Beyond T2 with three-electron density matrices: nitrilimine (HCNNH), (6e, 5o)

The model geometry is C1, with these bond lengths in Å: C–N1 1.19; N1–N2 1.23; C–H1 1.06; N2–H2 1.00. Angles: C–N1–N2 180°, H1–C–N1 136°, H2–N2–N1 115°. Dihedral: H1–C–N2–H2 −98°. H is the Coulomb Hamiltonian of 6 electrons in the 5 natural orbitals of a singlet CASSCF/def2-SVP solution, with 8 inner orbitals kept full. This finite model is defined by its integrals in double precision, and its lower bounds say nothing about the continuum.

Orbitals (main atomic weights):
1: π(C–N1, N1–N2); N1 2p 58%, N2 2p 29%
2: π(C–N1); N1 2p 51%, C 2p 42%
3: nonbonding; C 2p 48%, N2 2p 40%
4: π*(C–N1, N1–N2); N1 2p 38%, N2 2p 29%, C 2p 24%
5: π*(C–N1); C 2p 57%, N1 2p 36%

The determinant Φ with occupations |22200⟩ lies at −147.6682 hartree. E is H's lowest singlet eigenvalue, in millihartree (mEh) from there, and −E will be called the correlation energy. How much of the gap that the two-electron conditions leave do the four three-electron conditions close, and which of them matter?

Energy bounds are rounded outwards (lower ones down, upper ones up). The gaps and percentages that follow come from the printed numbers, and are rounded up where marked ≤.

⟨H⟩ is linear in the one- and two-electron density matrices (the moments), so its minimum under conditions that every state obeys is a lower bound, here certified in interval arithmetic. The minimizing moments are called the optimum. With annihilators a, occupations n = a†a and their total N, ⟨B†B⟩ ≥ 0 for any linear combination B of monomials aa (D), a†a† (Q) or a†a (G). For aaa (T1) or a†aa (T2), the three-electron terms cancel in ⟨B†B + BB†⟩ ≥ 0. The moments are spin-invariant, and obey the sum rules ⟨X(N − 6)⟩ = ⟨XS_z⟩ = 0 for X = 1 or a†a.

Full CI (50 singlet functions) gives a state Ψ with the leading weights |22200⟩ 0.910, |22020⟩ 0.036, |20202⟩ 0.019, |21111⟩ 0.015, |11211⟩ 0.0067, |02220⟩ 0.0059. Ψ proves E ≤ −92.0397 and is numerically exact, so a lower bound's gap to that is its own slack. With two-electron moments alone:
conditions | E ≥ | gap | gap over −E | seconds
DQG | −96.53 | 4.4903 | 4.9% | 0.1
DQG+T1 | −94.21 | 2.1703 | 2.4% | 0.1
DQG+T1+T2 | −92.553 | 0.5133 | 0.56% | 0.6

T1 and T2 each ask only that a sum of two squares be positive. With three-electron moments as further unknowns, each square can be held positive alone: ⟨B†B⟩ ≥ 0 for B of type aaa (D3) and a†a†a† (Q3), which add up to T1, and a†aa (E3) and a†a†a (F3), which add up to T2. The sum rules, now also with X = a†a†aa, tie the 20 electron triples to the 15 pairs. The unknowns grow from 190 to 1,065, and the new conditions are matrices of these sizes.
operators | size
D3, Q3, spin 1/2 | 40
D3, Q3, spin 3/2 | 10
E3, F3, spin 1/2 | 125
E3, F3, spin 3/2 | 50

Each line below adds some of them to DQG+T1+T2. An eigenvalue is the least value of a condition's mean square over B with coefficients of norm 1, and the last column has those below −10⁻⁵ of the conditions left out, at the optimum found. That optimum is uncertified. Its three-electron moments do not enter ⟨H⟩ and need not be unique, so one violated inequality can sometimes be mended at no cost, even where the whole condition cannot.
added | E ≥ | gap over −E | share of the DQG+T1+T2 gap closed | seconds | eigenvalues
D3 and Q3 | −92.501 | 0.50% | 10% | 2.5 | E3 −0.0034, F3 −0.0037
E3 | −92.0452 | 0.0060% | 99% | 3.4 | Q3 −0.00006, F3 −0.00014
F3 | −92.0398 | ≤ 0.00011% | 99.98% | 2.7 | –
E3 and F3 | −92.0398 | ≤ 0.00011% | 99.98% | 3.0 | –
all four | −92.0398 | ≤ 0.00011% | 99.98% | 3.1 | –

With D3 and Q3, the optimum violates F3, for example on orbitals 1 [π(C–N1, N1–N2)], 2 [π(C–N1)], 4 [π*(C–N1, N1–N2)] and 5 [π*(C–N1)]. Take B₁ = a†₄↑a†₅↑a₅↓ and B₂ = a†₁↑a†₂↑a₅↓.
rounded mean of | Ψ | optimum
B₁†B₁ = (1−n₄↑)(1−n₅↑)n₅↓ = n₅↓ − n₄↑n₅↓ − n₅↑n₅↓ + n₄↑n₅↑n₅↓ | 0.00284 | 0.00247
B₂†B₂ = (1−n₁↑)(1−n₂↑)n₅↓ | 0.00023 | 0.00017
B₁†B₂ = n₅↓a†₁↑a†₂↑a₅↑a₄↑ | 0.00067 | 0.00079
In the last column the cross term's size exceeds the Cauchy–Schwarz limit √(0.00247×0.00017) = 0.00065. For B = B₁ − 3B₂, ⟨B†B⟩ = 0.00247 + 9×0.00017 − 6×0.00079 = −0.00074, against 0.00089 in Ψ. T2 lets this pass, because the optimum's ⟨BB†⟩ is about 8.4, which makes up for it. Imposing this 2×2 block alone gains next to nothing.

With E3, the optimum violates F3, for example on orbitals 1 [π(C–N1, N1–N2)] and 3 [nonbonding]. For B = a†₁↑a†₃↑a₃↓, B†B = (1−n₁↑)(1−n₃↑)n₃↓ = n₃↓ − n₁↑n₃↓ − n₃↑n₃↓ + n₁↑n₃↑n₃↓ has the mean 0.000008 in Ψ, but −0.000003 in that optimum. T2 lets this pass, because the optimum's ⟨BB†⟩ is about 0.0078, which makes up for it. Imposing this inequality alone gains next to nothing.

The optima can be compared with Ψ. In this selection, n with no arrow counts both spins, and S is an orbital's spin.
rounded mean of | Ψ | all four | DQG+T1+T2 | DQG
n₁ | 1.978 | 1.978 | 1.978 | 1.974
n₂ | 1.933 | 1.933 | 1.932 | 1.925
n₃ | 1.903 | 1.903 | 1.902 | 1.897
n₄ | 0.117 | 0.117 | 0.119 | 0.123
n₅ | 0.068 | 0.068 | 0.070 | 0.082
a†₄↑a†₄↓a₃↓a₃↑ | −0.188 | −0.188 | −0.188 | −0.195
a†₅↑a†₅↓a₂↓a₂↑ | −0.141 | −0.141 | −0.142 | −0.152
a†₄↑a†₄↓a₁↓a₁↑ | −0.076 | −0.076 | −0.076 | −0.086
S₂·S₅ | −0.015 | −0.015 | −0.014 | −0.015
S₃·S₄ | −0.009 | −0.009 | −0.010 | −0.008

So −92.0398 ≤ E ≤ −92.0397. The three-electron conditions close the gap to 0.0001 mEh, for 5.2 times the run time.